The inverse-distance sum at As in arsine from energy bounds alone

Arsine, AsH₃, has three equal bonds from As, spaced evenly about the z axis at the polar angle ∠HAsz, one of them in the yz plane. It has As–H = 1.53 Å and ∠HAsz = 56°. Ĥ is the Coulomb Hamiltonian of 8 electrons (28 more are frozen) in 8 orbitals: 7a₁² 5e⁴ 8a₁² of Hartree–Fock (RHF) in cc-pVDZ, and the span of their 4 most occupied MP2 natural virtuals. Its rounded integrals define a finite-basis problem, not the continuum one. Energies are in mEh, with totals counted from E(RHF) = −2235.898 Eh. The Fock levels are 7a₁ −829 (68% on As), 5e −491 (57% on H), 8a₁ −381 (84% on As), 6e 289 (58% on As), 9a₁ 478 (53% on H) and 10a₁ 610. Percentages are uncertified weights of orbitals on sets of like atoms and, below, of vectors in excitations i → a of the RHF determinant (only the largest are listed).

ψ is the lowest of 924 ¹A′ states (in Cs), and A is the inverse-distance sum at As, Σ1/r over the active electrons, with r measured from the As nucleus (in a₀⁻¹). Operators are projected on these states. Enclose ⟨A⟩ in ψ from the concavity of the lowest energy of Ĥ + λA, using a sharp floor under the second level and these trial states, found anew at each λ in fixed orbitals: configuration interaction truncated by excitation rank. Bounds are rounded outwards. Widths are taken from the printed bounds; other table entries, intermediate steps and diagnostics use unrounded values.

As exceptions, the worked example's bounds on ⟨A⟩, its δ, each λ* and ratios quoted in the text come from the printed numbers. The Ritz bound U is rounded up, and Temple's L down.

Shell by shell, RHF gives 2×0.5640 (7a₁) + 4×0.4339 (5e) + 2×0.5017 (8a₁) ≈ 3.867. A's spectrum lies between A₋ = 2.94 and A₊ = 5.04. With ψ as a trial state, the lowest ¹A′ level of Ĥ + λ(A − 3.87) obeys E₀(λ) ≤ E₀(0) + λ(⟨A⟩ − 3.87). So ⟨A⟩ is enclosed by a Ritz bound U ≥ E₀(0) and Temple's L = E − σ²/(β − E) ≤ E₀(±λ), where E and σ are a trial state's mean energy and spread. β is the second level (at λ = 0, 82% 8a₁ → 6e) rounded down, and is proved by an untimed Cholesky factorization after lifting the lowest state. λ is in mEh per a₀⁻¹.

CISDT (299 functions) has U = −58.1. At λ = 200, L = −61.23 − 59.021²/(348 + 61.23) ≈ −69.8, so ⟨A⟩ ≥ 3.87 + (−69.8 + 58.1)/200 ≈ 3.81. At λ = −200, L = −65.18 − 65.101²/(325 + 65.18) ≈ −76.1, so ⟨A⟩ ≤ 3.87 + (−58.1 + 76.1)/200 ≈ 3.96.
λ | E | σ | β | L | ⟨A⟩
−1000 | −195.7 | 57.5 | 167 | −204.9 | ≤ 4.02
−500 | −94.9 | 62.5 | 283 | −105.3 | ≤ 3.97
−200 | −65.2 | 65.1 | 325 | −76.1 | ≤ 3.96
−100 | −60.4 | 64.6 | 334 | −71.0 | ≤ 4.00
−50 | −59.0 | 64.1 | 338 | −69.4 | ≤ 4.10
0 | −58.2 | 63.4 | 341 | −68.3 | –
50 | −58.0 | 62.6 | 344 | −67.8 | ≥ 3.67
100 | −58.4 | 61.5 | 346 | −67.9 | ≥ 3.77
200 | −61.2 | 59.0 | 348 | −69.8 | ≥ 3.81
500 | −84.2 | 49.7 | 342 | −90.0 | ≥ 3.80
1000 | −168.3 | 41.6 | 286 | −172.2 | ≥ 3.75

Summed over excited states, the uncertified curvature −E₀″(0) is χ = 2×0.121²/576 (42% 5e → 6e) + 2×0.0912²/772 (27% 5e² → 6e²) + 2×0.133²/782 (59% 8a₁ → 10a₁) + 2×0.180²/894 (46% 7a₁ → 9a₁) + … ≈ 0.000249. If the uncertainty δ = U − L(0) = 10.2 and χ stayed constant, ±λ would give a width of 2δ/λ + χλ, which is least, 0.14, at λ* = √(20.4/0.000249) ≈ 290. Of the actual 0.15, rounding aside, about 55% comes from the errors of L, 34% from curvature and the rest from the error of U. Upper bounds E cannot replace L: doing so at λ = ±5 would claim [3.87908, 3.88034], and miss the true 3.88076.

For each trial space, trying round λ in a range set by λ*, the excitation gap and A's spread, and with the width in units of 0.0138, the distance from RHF's 3.8670 to the uncertified true 3.8808:
trial | dimension | ms each | δ | λ* | best λ tried | lower | upper | width
RHF | 1 | <0.1 | 220 | 1300 | ±500 | 3.2 | 4.7 | 110
CISD | 87 | 0.8 | 13 | 320 | ±200 | 3.78 | 3.99 | 15
CISDT | 299 | 5 | 10 | 290 | ±200 | 3.81 | 3.96 | 11
CISDTQ | 625 | 25 | 0.23 | 43 | ±50 | 3.869 | 3.892 | 1.7
CISDTQ5 | 837 | 62 | 0.13 | 32 | ±50 | 3.872 | 3.890 | 1.3
CISDTQ56 | 913 | 83 | 0.00064 | 2.3 | ±2 | 3.8801 | 3.8814 | 0.094

From CISDT to CISDTQ56, δ shrinks 16000-fold and the width 120-fold. The RHF value, 3.86699, is first excluded by CISDTQ, and CISDTQ56 proves that correlation in this space raises ⟨A⟩ by 0.0131 to 0.0145 a₀⁻¹. Of the uncertified shift, 0.0138, changes of occupation (chiefly 5e −0.058, 8a₁ −0.036, 6e +0.071, 9a₁ +0.022 and 10a₁ +0.010) supply 0.0050. The other 0.0088 is off-diagonal, A_pq times the density matrix, with its largest terms from 5e–6e (4×0.107×0.0200 ≈ 0.0086), 7a₁–9a₁ (2×0.173×0.0140 ≈ 0.0048) and 8a₁–10a₁ (2×0.0826×(−0.0150) ≈ −0.0025).

Varying As–H, with new orbitals but λ kept near its best value above, CISDTQ56 gives:
As–H | RHF value | β − U | δ | λ | lower | upper
1.53 Å | 3.867 | 401 | 0.00064 | ±2 | 3.8801 | 3.8814
1.80 Å | 3.647 | 320 | 0.0033 | ±5 | 3.6686 | 3.6717
2.10 Å | 3.471 | 231 | 0.022 | ±10 | 3.5050 | 3.5132
2.40 Å | 3.342 | 155 | 0.13 | ±10 | 3.388 | 3.419

So ⟨A⟩ falls at each step from 1.53 Å to 2.40 Å.